Choosing moments to bound the energy of a C₁₄H₁₄ non-Kekulé diradical with one hexagon in the Pariser–Parr–Pople model

The molecule is C₁₄H₁₄, with the SMILES [CH2]C(=C)C=Cc1cc(C=C)ccc1[CH2]. Its 14 carbons, numbered in that order, have one π orbital each, and the 14 bonds are 1–2–3, 4–5–…–10, 11–12–13–14, 2–4, 6–13 and 8–11. The Hamiltonian is H = −t Σ hᵢⱼ + U Σ nᵢ↑nᵢ↓ + Σ Vᵢⱼ(nᵢ − 1)(nⱼ − 1), where hᵢⱼ = Σσ (c†ᵢσ cⱼσ + h.c.) hops along a bond. Here t = 2.4 eV and U = 8 eV. The geometry is idealized as flat, with bonds of 1.4 Å, regular rings, radial bonds from the rings and 120° angles in the chains; 1–2–4–5, 2–4–5–6, 4–5–6–13 and 7–8–9–10 are trans. The last sum has each pair of atoms once. At r Å apart, Vᵢⱼ is the screened form U/(2√(1 + 0.6117r²)) rounded to 0.01 eV, which at the shortest distances gives 2.70 eV at 1.40 Å, 1.87 eV at 2.42 Å and 1.66 eV at 2.80 Å.

E₀ is the lowest energy of this finite lattice model with 14 π electrons. Which of 10 families of constraints raise a lower bound on it most?

Bounds are rounded outwards (lower ones down, upper ones up). Unless stated otherwise, gaps and percentages come from the printed numbers.

The Hückel levels are ±5.510, ±4.502, ±3.883, ±2.987, ±1.952, ±1.483 and 0 (twice) eV, so 14 free electrons leave an open shell, with two in the two orbitals at 0 eV, at a total of −40.63 eV. With the interaction, the best determinant found, with Sᶻ = 1, gives E₀ ≤ −23.622 eV, and a matrix-product state of bond dimension 200 gives E₀ ≤ −25.860 eV. Their difference, 2.238 eV, serves as the correlation energy.

A ground state makes the matrix ⟨A†B⟩ positive semidefinite for A, B in any list of operators, and has ⟨A†(Σnᵢ − 14)⟩ = 0, so the least ⟨H⟩ under these conditions is a lower bound. The first list has 1, cᵢσ, nᵢ, nᵢ↑nᵢ↓, cᵢ↑cᵢ↓, the spins Sᵢ and their adjoints. Averaging over spin rotations and particle–hole conjugation leaves 426 unknown moments, and the bound is −40.635 eV, which up to rounding is no better than dropping the interaction. No state has the optimal moments found. They make atom 2 empty, single and double with probabilities p₀ = 0.000, p₁ = 1.000 and p₂ = 0.000, for which Cauchy–Schwarz limits √(⟨h₁₂⟩² + ⟨h₂₃⟩² + ⟨h₂₄⟩²) to √(8p₁)(√p₀ + √p₂) = 0.00, yet they have √(1.278² + 1.278² + 0.836²) = 1.99.

At atom 2 the equations of motion are
  [c₂↑, H] = −2.4c₁↑ − 2.4c₃↑ − 2.4c₄↑ + 8n₂↓c₂↑ + φc₂↑,
  [n₂↓c₂↑, H] = 8n₂↓c₂↑ + φn₂↓c₂↑ − 2.4(n₂↓c₁↑ − S⁻₂c₁↓ + c†₁↓c₂↑c₂↓) − 2.4(n₂↓c₃↑ − S⁻₂c₃↓ + c†₃↓c₂↑c₂↓) − 2.4(n₂↓c₄↑ − S⁻₂c₄↓ + c†₄↓c₂↑c₂↓),
where φ = 2.7(n₁ − 1) + 2.7(n₃ − 1) + 2.7(n₄ − 1) + 1.87(n₅ − 1) + … is the potential of the other atoms.
They suggest some of these 10 candidates, each taken together with adjoints, spin-rotated images and i ↔ j:
- Hubbard operators: nᵢ↓cᵢ↑ on the 14 atoms
- bond hops: c†ᵢσ cⱼσ′ on the 14 bonds
- bond pairs: cᵢσ cⱼσ′ on the 14 bonds
- spin-dressed electrons: Sᶻᵢcⱼ↑ + S⁻ᵢcⱼ↓ on the 14 bonds
- pair-dressed holes: c†ⱼ↓cᵢ↑cᵢ↓ on the 14 bonds
- electron triples: cᵢ↑cᵢ↓cⱼ↑ on the 14 bonds
- distant spin dressings: Sᶻᵢcₖ↑ + S⁻ᵢcₖ↓ on the 18 pairs i, k two bonds apart
- distant pair dressings: c†ₖ↓cᵢ↑cᵢ↓ on the 18 pairs i, k two bonds apart
- two-site density matrices: ρ ⪰ 0 on the 14 bonds
- stationarity conditions: ⟨[H, A†B]⟩ = 0, true of any eigenstate, for A and B of the form cᵢ↑ or nᵢ↓cᵢ↑

Each round tries every candidate left. The table gives the share of the remaining gap that it closes, and the best is kept. A row ends when its family is kept, and too large means over 3500 moments. We stop after six rounds. Figures for sets whose bounds aren't printed use unrounded values.

candidate | round 1 | round 2 | round 3 | round 4 | round 5 | round 6
Hubbard operators | 77% | 23% | 39%
bond hops | 81%
bond pairs | 44% | 14% | 31% | 13% | 17%
spin-dressed electrons | 0% | 32%
pair-dressed holes | 44% | 3% | 24% | 16% | too large | too large
electron triples | 0% | 11% | 5% | 1% | 3% | 1%
distant spin dressings | 0% | 1% | 3% | 18%
distant pair dressings | 0% | 0% | 0.2% | 4% | too large | too large
two-site density matrices | 32% | 3% | 13% | 7% | 14% | 2%
stationarity conditions | 0% | 0% | 0% | 0% | 0% | 0%

round | added | moments | largest block | seconds for the kept set | E₀ ≥ | gap/correlation energy
1 | bond hops | 940 | 29 | 0.8 | −28.672 | 126%
2 | spin-dressed electrons | 1268 | 42 | 1.5 | −27.766 | 85%
3 | Hubbard operators | 1556 | 56 | 2.1 | −27.030 | 52%
4 | distant spin dressings | 2670 | 92 | 9.4 | −26.814 | 43%
5 | bond pairs | 2816 | 92 | 11 | −26.656 | 36%
6 | two-site density matrices | 2816 | 92 | 13 | −26.637 | 35%

The spin-dressed electrons work together with the bond hops: they raise the bound by under 0.001 eV in round 1, but by 0.906 eV in round 2. Once the bond hops are in, the gain from Hubbard operators falls from 11.410 eV to 0.636 eV. Leaving one family out of the final set multiplies its gap by 2.1 (bond hops), 1.89 (spin-dressed electrons), 1.47 (Hubbard operators), 1.29 (distant spin dressings), 1.06 (bond pairs) and 1.02 (two-site density matrices).

Here are some uncertified moments of the optima found, beside the trial state's. Some spin correlations are left out.

moment | round 1 | round 2 | round 6 | trial state
⟨n₁↑n₁↓⟩ | 0.100 | 0.088 | 0.090 | 0.093
⟨n₂↑n₂↓⟩ | 0.159 | 0.154 | 0.175 | 0.177
⟨n₃↑n₃↓⟩ | 0.101 | 0.088 | 0.091 | 0.094
⟨n₄↑n₄↓⟩ | 0.139 | 0.137 | 0.148 | 0.152
⟨n₅↑n₅↓⟩ | 0.143 | 0.141 | 0.154 | 0.158
⟨h₁₂⟩ | 1.218 | 1.143 | 1.134 | 1.159
⟨h₂₃⟩ | 1.220 | 1.144 | 1.139 | 1.164
⟨h₂₄⟩ | 0.943 | 0.905 | 0.849 | 0.766
⟨h₄₅⟩ | 1.348 | 1.358 | 1.394 | 1.452
⟨h₅₆⟩ | 1.037 | 0.968 | 0.928 | 0.847
⟨S₁·S₂⟩ | – | −0.259 | −0.261 | −0.272
⟨S₂·S₃⟩ | – | −0.259 | −0.262 | −0.273
⟨S₂·S₄⟩ | – | −0.152 | −0.140 | −0.108
⟨S₄·S₅⟩ | – | −0.345 | −0.363 | −0.379

The mean occupations per one-electron orbital, each rounded on its own, are:

level | round 1 | round 2 | round 6 | trial state
−5.510 | 1.982 | 1.953 | 1.952 | 1.956
−4.502 | 1.979 | 1.938 | 1.937 | 1.933
−3.883 | 1.967 | 1.941 | 1.936 | 1.927
−2.987 | 1.964 | 1.930 | 1.918 | 1.904
−1.952 | 1.918 | 1.882 | 1.864 | 1.848
−1.483 | 1.932 | 1.875 | 1.820 | 1.815
0.000 | 1.000 | 1.000 | 1.000 | 1.000
1.483 | 0.068 | 0.125 | 0.180 | 0.185
1.952 | 0.082 | 0.118 | 0.136 | 0.152
2.987 | 0.036 | 0.070 | 0.082 | 0.096
3.883 | 0.033 | 0.059 | 0.064 | 0.073
4.502 | 0.021 | 0.062 | 0.063 | 0.066
5.510 | 0.018 | 0.047 | 0.048 | 0.044

With the multipliers checked in interval arithmetic, the families kept give −26.637 ≤ E₀ ≤ −25.860 eV. For the plain Hubbard model on the same graph, in units of t, here is the bracket with the first list and Hubbard operators, and the share of it that one more family closes.

model | Hubbard, U = 1t | Hubbard, U = 2t | Hubbard, U = 4t
E₀ ≤ | −13.892 | −11.385 | −7.826
E₀ ≥ | −14.252 | −12.151 | −9.187
bond hops | 1% | 3% | 6%
bond pairs | 0% | 0% | 0%
spin-dressed electrons | 58% | 57% | 53%
pair-dressed holes | 10% | 8% | 7%
electron triples | 0% | 0% | 0%
distant spin dressings | 49% | 40% | 29%
distant pair dressings | 12% | 6% | 2%
two-site density matrices | 0% | 0% | 0%
stationarity conditions | 0% | 0% | 0%